The monomer–dimer gas on a two-dimensional net with coordination 2, 3, 4 and 6

The infinite net has sites A to E in each cell (r₁,r₂). The bonds are A–B, A–B(1,0), A–C, A–D(0,−1), B–D, C–D, C–D(1,0), D–E, D–E(−1,0) and their translates, where a bare letter means cell 0. Dimers cover bonds, no two sharing a site, with activity z = 1/2. Bound the pressure p = lim (ln Z)/N per site.

Bounds are rounded outwards (lower ones down, upper ones up). Gaps and percentages come from the printed numbers.

By Heilmann–Lieb the matching polynomial's roots are real, with squares x ≤ 4(6 − 1) = 20. So p is the mean of g(x) = ½ ln(1 + (1/2)x), whose derivatives alternate in sign. By Godsil, ⟨xᵏ⟩ counts closed walks of length 2k on the tree of self-avoiding paths.

From A, the paths of 1, 2, … steps number 4, 11, 34, 82, 224, and the closed walks of 2, 4, … steps 4, 4² + 3×2 + 5 = 27, 4³ + 2×4×11 + 3×2² + 5² + 34 = 223, then 2020 and 19253.
From B, the paths of 1, 2, … steps number 3, 11, 27, 80, 202, and the closed walks of 2, 4, … steps 3, 3² + 2×3 + 5 = 20, 3³ + 2×3×11 + 2×3² + 5² + 27 = 163, then 1461 and 13814.
From C, the paths of 1, 2, … steps number 3, 13, 27, 78, 212, and the closed walks of 2, 4, … steps 3, 3² + 3 + 2×5 = 22, 3³ + 2×3×13 + 3² + 2×5² + 27 = 191, then 1777 and 17178.
From D, the paths of 1, 2, … steps number 6, 11, 38, 92, 232, and the closed walks of 2, 4, … steps 6, 6² + 3 + 3×2 + 2×1 = 47, 6³ + 2×6×11 + 3² + 3×2² + 2×1² + 38 = 409, then 3774 and 36181.
From E, the paths of 1, 2, … steps number 2, 10, 20, 64, 166, and the closed walks of 2, 4, … steps 2, 2² + 2×5 = 14, 2³ + 2×2×10 + 2×5² + 20 = 118, then 1074 and 10212.
With three rings of 4 bonds per cell, the mean first departs from that on the tree of all non-reversing paths at k = 4: 2026 − 8×3/5 = 10106/5.

For k = 0, 1, …, the moments mₖ = ⟨xᵏ⟩ begin 1, 18/5, 26, 1104/5, 10106/5, 96638/5, 951184/5, 9557454/5. The means of (20 − x)xᵏ begin 82/5, 46, 1496/5, 11974/5, 105482/5, 981576/5.

A Gauss, Radau or Lobatto rule replaces the spectrum by a few weighted nodes with the same moments up to order K, fixing none, one or both ends of x's range as nodes. The others are the roots of a polynomial that is orthogonal under the weight which vanishes at those ends. The rule integrates a Hermite interpolant of g, whose remainder has one sign, so rules with a node at 0 give lower bounds and the others upper bounds.
K = 1: Lobatto gives (41/50) g(0) + (9/50) g(20), so p ≥ 0.215.
   Gauss gives g(18/5), so p ≤ 0.515.
K = 2: Radau gives (163/325) g(0) + (162/325) g(65/9), so p ≥ 0.380.
   Radau gives 0.9538 g(115/41) + (163/3525) g(20) ≈ 0.4180 + 0.0554, so p ≤ 0.474.
K = 3: Lobatto gives 0.4664 g(0) + 0.5240 g(748/115) + 0.009575 g(20) ≈ 0 + 0.379 + 0.011, so p ≥ 0.390.
   Gauss, from the roots of 163x² − 1590x + 1486, gives 0.6667 g(1.047) + 0.3333 g(8.708) ≈ 0.140 + 0.280, so p ≤ 0.420.
K = 4: Radau, from the roots of 743x² − 9597x + 23741, gives 0.3584 g(0) + 0.4078 g(3.335) + 0.2338 g(9.582) ≈ 0 + 0.200 + 0.205, so p ≥ 0.405.
   Radau, from the roots of 17443x² − 159447x + 129001, gives 0.63558 g(0.8971) + 0.36225 g(8.244) + 0.0021724 g(20) ≈ 0.118 + 0.296 + 0.003, so p ≤ 0.417.
K = 5: Lobatto, from the roots of 129001x² − 1586939x + 3606099, gives 0.3430 g(0) + 0.399415 g(3.00775) + 0.257147 g(9.29401) + 0.0004367 g(20) ≈ 0 + 0.1832994 + 0.2225768 + 0.0005236, so p ≥ 0.4063.
   Gauss, from the roots of 3273x³ − 50923x² + 188931x − 78832, gives 0.5104 g(0.4766) + 0.31142 g(5.0250) + 0.17817 g(10.057) ≈ 0.05455 + 0.19562 + 0.16004, so p ≤ 0.4103.
K = 6: Radau, from the roots of 256204x³ − 4805343x² + 25370269x − 32346329, gives 0.2901 g(0) + 0.33275 g(1.8732) + 0.24137 g(6.4773) + 0.13582 g(10.405) ≈ 0 + 0.10996 + 0.17430 + 0.12393, so p ≥ 0.4081.
   Radau, from the roots of 30922411x³ − 461874922x² + 1609171086x − 602553851, gives 0.4918 g(0.4248) + 0.3113 g(4.653) + 0.19684 g(9.8585) + 9.959×10⁻⁵ g(20) ≈ 0.0474 + 0.1871 + 0.1752 + 0.0001, so p ≤ 0.4098.

Gaps are relative to the last row's midpoint, p ≈ 0.409, and some odd K are skipped.
K | p ≥ | p ≤ | gap/p
6 | 0.4081 | 0.4098 | 0.42%
7 | 0.40832 | 0.40887 | 0.13%
8 | 0.40856 | 0.40880 | 0.059%
10 | 0.408616 | 0.408653 | 0.0090%
12 | 0.4086245 | 0.4086305 | 0.0015%
14 | 0.40862588 | 0.40862684 | 0.00023%
These rules and 14 exact moments took 0.4 s. The Mayer series begins 9/10 − 13/8 + 23/5 − 5053/320 ≈ −11.92, with growing terms. Over a range of z, K = 8 gives:
z | p ≥ | p ≤
1/8 | 0.163171 | 0.163172
1/4 | 0.267171 | 0.267187
1/2 | 0.40856 | 0.40880
1 | 0.5854 | 0.5874
2 | 0.7918 | 0.8007
5 | 1.096 | 1.134

The covered share of the sites is ρ = ⟨zx/(1 + zx)⟩. Its derivatives in x alternate too, and the rules without the top node are Padé approximants. These are the first few.
ρ ≤ 18z/(5 + 18z) ≤ 0.6429
ρ ≥ 162z/(45 + 325z) ≥ 0.3903
ρ ≤ (2934z + 7430z²)/(815 + 7950z + 7430z²) ≤ 0.5002
ρ ≥ (13374z + 76156z²)/(3715 + 47985z + 118705z²) ≥ 0.4483
ρ ≤ (58914z + 491124z² + 394160z³)/(16365 + 254615z + 944655z² + 394160z³) ≤ 0.4696
K = 14 gives 0.461667 ≤ ρ ≤ 0.461679. The Bethe approximation, which ignores rings, gives p ≈ 0.40832, and that lies 0.075% of p below the lower bound.